The magnetization curve of the spin-(1, 1, ½) Heisenberg strip of corner-sharing triangles with pendant spins

Each cell n ∈ ℤ has spins aₙ, bₙ and cₙ of lengths 1, 1 and ½ (ħ = 1), and

H = H₀ − h Sᶻ_total, with H₀ = Σₙ [aₙ·bₙ + bₙ·aₙ₊₁ + aₙ·aₙ₊₁ + bₙ·cₙ].

Bound M, the ground state's Sᶻ per cell, for h ≥ 0.

Bounds on energies, M and h are rounded outwards (lower ones down, upper ones up). Widths come from the printed bounds.

Let e(h) be the ground-state energy per cell. At h = 3.5, the translates of

K = a₁·b₁ + b₁·a₂ + a₁·a₂ + b₁·c₁ − 1.75 aᶻ₁ − 1.75 aᶻ₂ − 3.5 bᶻ₁ − 3.5 cᶻ₁

add up to H. The lowest sectors of K begin at −5.479 for total Sᶻ = ½ (13 states), −6.75 for 3/2 (9), −6.5 for 5/2 (4) and −5.25 for 7/2 (1). So e(3.5) ≥ −6.75.

Below, L ≤ e comes in the same way from clusters of up to seven spins, with the best added operator that cancels between translates. These are separate certificates, which are not printed, and L(3.5) = −6.478 improves on the bound from K. A matrix-product state with ⟨H₀⟩ ≤ ε and magnetization m (both rounded safely) gives e ≤ U = ε − hm, rounded up. Reversing all spins shows that M ≥ 0 for h > 0. A ground state at h is a trial state at h′, so (h′ − h)M ≤ U(h) − L(h′), and the best h′ on each side gives the last column. A cluster certificate proves M = 2.5 for h > 6.001.

h | ε | m | U | L | proved M
0 | −3.0304 | 0 | −3.0304 | −3.142 | within ±0.35
0.5 | −2.9768 | 0.225 | −3.0893 | −3.202 | 0 to 0.56
1 | −2.7918 | 0.5 | −3.2918 | −3.372 | 0.17 to 0.72
1.5 | −2.578 | 0.6461 | −3.5471 | −3.649 | 0.35 to 1.30
2 | −1.0845 | 1.5 | −4.0845 | −4.197 | 0.87 to 1.60
2.5 | −1.0845 | 1.5 | −4.8345 | −4.92 | 1.27 to 1.65
3 | −1.0845 | 1.5 | −5.5845 | −5.675 | 1.38 to 1.78
3.5 | −0.414 | 1.7024 | −6.3724 | −6.478 | 1.45 to 1.93
4 | 0.1215 | 1.8453 | −7.2597 | −7.36 | 1.58 to 2.07
4.5 | 0.7281 | 1.988 | −8.2179 | −8.294 | 1.73 to 2.19
5 | 1.348 | 2.1187 | −9.2455 | −9.334 | 1.90 to 2.26
5.5 | 1.9979 | 2.2424 | −10.3353 | −10.417 | 2.04 to 2.33
6 | 3.50001 | 2.5 | −11.49999 | −11.50001 | 2.16 to 2.5
6.5 | 3.5 | 2.5 | −12.75 | −12.75 | 2.5

The trial states stay at m ≈ 3/2 (3/5 of saturation) from h = 2 to 3, but with U − L up to 0.1125 there, M is held only loosely. The trial state at h = 2 has, averaged over n, ⟨aᶻₙ⟩ = 0.105, ⟨bᶻₙ⟩ = 0.901, ⟨cᶻₙ⟩ = 0.494, ⟨aₙ·bₙ⟩ = −0.172, ⟨bₙ·aₙ₊₁⟩ = −0.172, ⟨aₙ·aₙ₊₁⟩ = −1.152 and ⟨bₙ·cₙ⟩ = 0.412.

At h = 2.5, the rows 2 and 3.5 give (−4.197 + 4.8345)/0.5 ≤ M ≤ (−4.8345 + 6.478)/1. That interval depends on the cluster (a run of sites in the order a₁, b₁, c₁, a₂, …) as follows.

best of up to three clusters of each length, by the sum of both L | L(2) | L(3.5) | M(2.5) | width, as a part of saturation | time
a₁…a₂ | −4.50001 | −6.75 | 0.66 to 1.92 | 50% | 0.09 s
c₁…a₃ | −4.50001 | −6.75001 | 0.66 to 1.92 | 50% | 0.1 s
a₁…c₂ | −4.50001 | −6.75001 | 0.66 to 1.92 | 50% | 0.5 s
first table (up to 7 spins) | −4.197 | −6.478 | 1.27 to 1.65 | 15% | 5 s

The rounded table can't prove an exactly flat plateau, but it limits how wide one can be. A state of magnetization M has ⟨H₀⟩ ≥ L + hM for every row of the first table. To be a ground state it must lie at or below every trial energy, which is possible only between the fields listed here for chosen values of M.

M | ⟨H₀⟩ ≥ | lowest h | highest h
1/2 | −2.872 | (−2.872 + 2.9768)/(0.5 − 0.225) ≥ 0.38 | (−1.0845 + 2.872)/(1.5 − 0.5) ≤ 1.79
3/2 | −1.17 | (−1.17 + 2.578)/(1.5 − 0.6461) ≥ 1.64 | (−0.414 + 1.17)/(1.7024 − 1.5) ≤ 3.74